Onsager's bound for 15 line charges in a round harmonic trap

15 classical line charges (or point vortices) move in a plane: 3 of kind A (charge q = 1, stiffness s = 1), 4 of kind B (charge q = 2, stiffness s = 4) and 8 of kind C (charge q = 1, stiffness s = 8). A pair at distance r has the energy −qq′ ln r, and the trap gives each particle qsρ²/2, where ρ is its distance from the centre. Enclose the lowest energy E₀.

Bounds are rounded outwards (lower ones down, upper ones up). Percentage gaps come from the printed bounds.

Onsager's idea is to smear each charge over a disc of radius a. By Newton's theorem that can only lower the repulsions, and it adds the self-energy q²(1/8 − ½ ln a). The result is a charged fluid, whose energy is convex in its density, so it can't lie below the fluid's equilibrium.

The fluid. A layer that encloses the charge y balances at ρ² = y/s, and adds (y/2)(1 − ln(y/s)) per unit charge, whose integral is y²(3/8 − ¼ ln(y/s)). Stiffer kinds lie inside, with empty gaps between them.
kind | y | ρ | energy
C | 0 to 8 | 0 to 1 | 24.000
B | 8 to 16 | 1.414 to 2 | −5.632
A | 16 to 19 | 4 to 4.359 | −48.915
The total is −30.547.

Smearing also raises a particle's trap energy by (1/4)qsa². The two costs are least at a² = q/s, when the disc has the fluid's density, and then total q²(3/8 − ½ ln a). The table uses the unrounded a.
kind | a | cost each | cost in all
A | 1 | 0.375 | 1.125
B | 0.7071 | 2.19315 | 8.773
C | 0.3536 | 0.89486 | 7.159
Subtracting 17.057 gives E₀ ≥ −47.61.

The best of 300 numerical descents gives −47.61 ≤ E₀ ≤ −43.37. Its particles lie at these ρ:
kind | fluid | crystal | 2a | median distance to the nearest particle of any kind
A | 4.00–4.36 | 3 at 4.07–4.10 | 2.00 | 3.03
B | 1.41–2.00 | 4 at 1.65–1.66 | 1.41 | 1.03
C | 0.00–1.00 | 1 at 0.02, 4 at 0.61–0.65, 3 at 0.80–0.85 | 0.71 | 0.61

Overlapping discs account for 0.1% of the gap (uncertified, from unrounded values): 4 BC pairs within 1.06, the closest at 1.03 (under 0.1%) and 11 CC pairs within 0.71, the closest at 0.61 (0.1%). The rest is the smeared crystal's energy above the fluid's. Relative to Σq² = 27, the gap is 16%. Other shapes, each at its best size, do no better:
smearing | lower bound | gap
hollow rings | −48.91 | 21%
Gaussian clouds | −48.13 | 18%
discs of one radius, 0.522 | −49.45 | 23%